Coupled CH₃ tops in 2,3-dimethylthiophene

In 2,3-dimethylthiophene (SMILES Cc1ccsc1C), top 1 is a CH₃ on C and top 2 a CH₃ on C, with top 1 nearer to the S atom. Let φᵢ be top i's angle from the potential's minimum, right-handed about the bond that points out to it. With pᵢ = −i∂/∂φᵢ, yᵢ = 1 − cos 3φᵢ and sᵢ = sin 3φᵢ, the model on the torus is, in cm⁻¹,

H = 5.38p₁² + 5.41p₂² + 0.07p₁p₂ + 64y₁ + 30y₂ + 5y₁y₂ + 8s₁s₂.

The potential was fitted to MP2/def2-TZVP energies of relaxed structures (rms error 7 cm⁻¹), and the kinetic terms come from the moments of inertia; the rounded numbers define H. Each pᵢ is conserved modulo 3. Let E(σ₁,σ₂) be the lowest level with pᵢ ≡ σᵢ, and bound E(0,0), E(1,0), E(0,1), E(1,1) and E(1,−1) well enough to order them. All claims are about this model, not about experiment.

Bounds, including derived ones and the separated tops' levels, are rounded outwards (lower ones down, upper ones up), unless marked ≈. The percentage comes from the printed numbers.

First separate the tops, using 0.07p₁p₂ ≥ −0.035(p₁² + p₂²), 5y₁y₂ ≥ 0 and 8s₁s₂ ≥ −4(s₁² + s₂²). Then H ≥ h₁ + h₂, with h₁ = 5.345p₁² + 64y₁ − 4s₁² and h₂ = 5.375p₂² + 30y₂ − 4s₂². Plane waves with a bounded tail give their two lowest levels from below: h₁ has 33.98 and 102.288 for σ = 0, and 34.592 and 93.616 for σ = ±1; h₂ has 20.061 and 73.85 for σ = 0, and 22.393 and 55.548 for σ = ±1. The sum of the two tops' lowest levels bounds a sector's lowest level. The smaller sum with one top excited, β, bounds its next level.

sector | separable bound | β
(0,0) | 54.041 | 107.83
(1,0) | 54.653 | 108.442
(0,1) | 56.373 | 89.528
(1,1) | 56.985 | 90.14
(1,−1) | 56.985 | 90.14

Against the upper bound E(0,0) ≤ 58.2738298 found below, this is 4.23 too low (7.3% of E(0,0), in 400 ms), whereas the product state closest to the last Ritz vector below gives E(0,0) ≤ 58.356, 0.082 higher. Switching on one coupling at a time (uncertified), 0.07p₁p₂ moves the level by −0.00012 and leaves a slack of 0.14; 5y₁y₂ moves the level by 0.82 and leaves a slack of 0.82; 8s₁s₂ moves the level by −0.084 and leaves a slack of 3.3.

In waves with pᵢ = σᵢ + 3kᵢ, the diagonal is the kinetic energy plus 99, and the elements for a step in (p₁, p₂) are −34.5 for ±(3, 0), −17.5 for ±(0, 3), −0.75 for ±(3, 3) and 3.25 for ±(3, −3). Keep |kᵢ| ≤ M. The Ritz vector's mean and variance, evaluated exactly, go into Temple's inequality with β. In the table it first beats the separable bound at M = 2, where it is 58.2898 − 7.3697/(107.83 − 58.2898) ≈ 58.141 for E(0,0). Differences between sectors are taken before the levels' bounds are rounded.

M | E(0,0) | E(1,0) − E(0,0) | E(0,1) − E(0,0) | E(1,1) − E(1,−1) | time
1 | [52.7, 59.9] | [−8, 9] | [−12, 10] | [−18, 18] | 10 ms
2 | [58.14, 58.29] | [0.24, 0.74] | [1.91, 2.33] | [−0.6, 0.6] | 20 ms
3 | [58.27311, 58.27388] | [0.5506, 0.5542] | [2.1760, 2.1782] | [−0.0012, 0.0076] | 40 ms
4 | [58.2738284, 58.2738298] | [0.55319, 0.55321] | [2.1773, 2.1774] | [0.003201, 0.003222] | 60 ms
5 | [58.2738297, 58.2738298] | [0.55319, 0.55320] | [2.1773, 2.1774] | [0.0032114, 0.0032115] | 80 ms

The sign of E(1,0) − E(0,0) is fixed at M = 2, the sign of E(0,1) − E(0,0) is fixed at M = 2 and the sign of E(1,1) − E(1,−1) is fixed at M = 4. The last row's bounds also put E(0,1) − E(1,0) in [1.6241, 1.6242] and E(1,−1) − E(0,1) in [0.55991, 0.55992], so the order in 2,3-dimethylthiophene is E(0,0) < E(1,0) < E(0,1) < E(1,−1) < E(1,1). The splitting E(1,0) − E(0,0) is 16.584 to 16.585 GHz. For independent tops the splittings would add; here the mean of E(1,±1) departs from that by an amount in [0.00832, 0.00833]. Alone, and uncertified, 0.07p₁p₂ would make E(1,1) − E(1,−1) equal to 0.0030, and 8s₁s₂ to −2.6×10⁻⁶.

Gaps and ratios use the printed bounds unless stated. Intermediate decimals and uncertified values are each rounded from full precision. The conclusions use the row M = 5.